Quantum bond vibrations in a C₂₀H₁₆²⁻ skeleton with one five-membered ring, one six-membered ring and one seven-membered ring

In a Su–Schrieffer–Heeger model without Coulomb terms, 22 π electrons in all, each of spin ½, move on 20 carbon atoms, bonded along 1–2–3–4–5–6–7–8–9–10–11–12–13–14–15–11, 5–10, 8–20–19–18–17–16–9. The one-electron matrix h has −t on each of the 22 bonds, and each t is the coordinate of its own untruncated oscillator, with the potential (t − 1)²/κ and the quantum ω. In units of an unstrained bond's hopping, κ = 0.8 and ω = 0.05. Enclose the ground energy E, counted from the free oscillators' zero-point energy.

Bounds are rounded outwards (lower ones down, upper ones up), and both terms of a bond's energy are rounded so as to lower it. The tables' gaps come from the printed numbers.

At t = 1, det(x + h) = (x − 1)(x² + x − 1)(x³ + x² − 2x − 1)(x¹⁴ − x¹³ − 17x¹² + 15x¹¹ + 112x¹⁰ − 83x⁹ − 365x⁸ + 211x⁷ + 615x⁶ − 245x⁵ − 500x⁴ + 110x³ + 152x² − 16x − 9). The occupied Hückel levels are −2.456, −2.059, −1.874, −1.581, −1.440, −1.247, −1.000, −0.690, −0.618, −0.327, 0.226, which before rounding give −26.133. A Lewis structure that doubles 1–2, 3–4, 5–6, 7–8, 9–16, 10–11, 12–13, 14–15, 17–18, at t = 1.8, gives E ≤ −9·2.8 = −25.2.

At any geometry the electrons' energy is at least −tr|X| + 2μ, with X = h − μ, and tr|X| ≤ tr(A + XA⁻¹X)/2 for every matrix A > 0. That is quadratic in the t's, so H lies above a set of softened harmonic oscillators. For μ = 0 and a diagonal A, each atom adds −A/2. A bond gains −ct², with c the mean of 1/A on its two atoms, and its ground energy is −c/(1 − κc) + (ω/2)(√(1 − κc) − 1).
A = 2.3, as in McClelland's bound, gives E ≥ −20·1.15 − 22(0.6667 + 0.0049) = −37.7752. Better, take A = 1.7 on the one atom with one bond, 2.2 on the 14 atoms with two bonds and 2.6 on the five atoms with three bonds:
one bond of type 1–2: c = 195/374, 1 − κc = 109/187, energy −0.8945 − 0.006
ten bonds of type 2–2: c = 5/11, 1 − κc = 7/11, energy −0.7143 − 0.0051
seven bonds of type 2–3: c = 60/143, 1 − κc = 95/143, energy −0.6316 − 0.0047
four bonds of type 3–3: c = 5/13, 1 − κc = 9/13, energy −0.5556 − 0.0042
So E ≥ −(1·1.7 + 14·2.2 + 5·2.6)/2 − 1·0.9005 − 10·0.7194 − 7·0.6363 − 4·0.5598 = −37.5378.

From above, relaxing the bonds to t = 1 + κp, with p the bond order, moves the levels to −3.53, −3.05, −2.78, −2.40, −2.12, −1.82, −1.51, −1.11, −0.95, −0.60, 0.25, at an elastic cost of 6.586. From the unrounded levels, that determinant gives E ≤ −32.636, and mixing in states with one phonon and one electron–hole pair gives E ≤ −32.682 (30 ms). The unrounded levels' HOMO–LUMO gap goes from 0.220 to 0.577. The tables give upper minus lower bound relative to the upper bound's gain over Hückel, here 6.549. The choice A = |X|, with μ at the Fermi level, makes the inequality exact at one geometry. At the relaxed one its diagonal is 1.60, 2.10, 1.94, 1.95, 2.25, 1.96, 1.96, 2.25, 2.21, 2.19, 2.33, 2.01, 2.06, 2.06, 2.01, 1.84, 1.99, 1.80, 2.00, 1.78. The first two rows are worked above, and the last bound is a separate certificate with a full matrix A.
A | E ≥ | gap
a number | −37.7752 | 78%
by number of bonds | −37.5378 | 74%
|X| with every t ≈ 1.47 | no bound: the oscillators are unstable | undefined
|X| at the relaxed geometry | no bound: the oscillators are unstable | undefined
optimized (0.4 s) | −32.902 | 3.4%

The optimized A leaves frequencies of 0.06 to 0.82 times ω. Against the determinant it loses 0.266, 19% of that in the potential's minimum and 81% in zero-point energy, while the phonon admixture gains 0.046. Uncertified:
bonds | Hückel p | relaxed t | mean t in the lower bound
1–2 | 0.85 | 1.73 | 1.71
2–3 | 0.51 | 1.31 | 1.33
3–4 | 0.74 | 1.67 | 1.64
4–5 | 0.50 | 1.33 | 1.36
5–6 | 0.61 | 1.52 | 1.47
5–10 | 0.46 | 1.38 | 1.40
6–7 | 0.66 | 1.51 | 1.54
7–8 | 0.60 | 1.50 | 1.47
8–9 | 0.52 | 1.43 | 1.39
8–20 | 0.47 | 1.34 | 1.37
9–10 | 0.63 | 1.54 | 1.50
9–16 | 0.40 | 1.24 | 1.32
10–11 | 0.40 | 1.28 | 1.29
11–12, 11–15 | 0.59 | 1.48 | 1.48
12–13, 14–15 | 0.65 | 1.53 | 1.53
13–14 | 0.64 | 1.50 | 1.50
16–17 | 0.75 | 1.66 | 1.58
17–18 | 0.54 | 1.38 | 1.43
18–19 | 0.63 | 1.52 | 1.48
19–20 | 0.67 | 1.54 | 1.53

one change | range of relaxed t | E ≥, relaxed A | E ≥, optimized A | E ≤ | gap
ω = 0.03 | as above | unstable | −32.816 | −32.664 | 2.3%
ω = 0.3 | as above | unstable | −33.863 | −32.864 | 15%
ω = 0.5 | as above | unstable | −34.536 | −32.980 | 23%
ω = 1 | as above | unstable | −36.043 | −33.206 | 40%
κ = 0.1 | 1.04 to 1.09 | −26.980 | −26.979 | −26.945 | 4.2%
κ = 0.2 | 1.08 to 1.17 | −27.825 | −27.822 | −27.759 | 3.9%
κ = 0.3 | 1.11 to 1.26 | −28.670 | −28.664 | −28.574 | 3.7%
κ = 1.2 | 1.31 to 2.12 | unstable | −36.361 | −36.004 | 3.6%
κ = 1.5 | 1.35 to 2.42 | unstable | −38.994 | −38.517 | 3.9%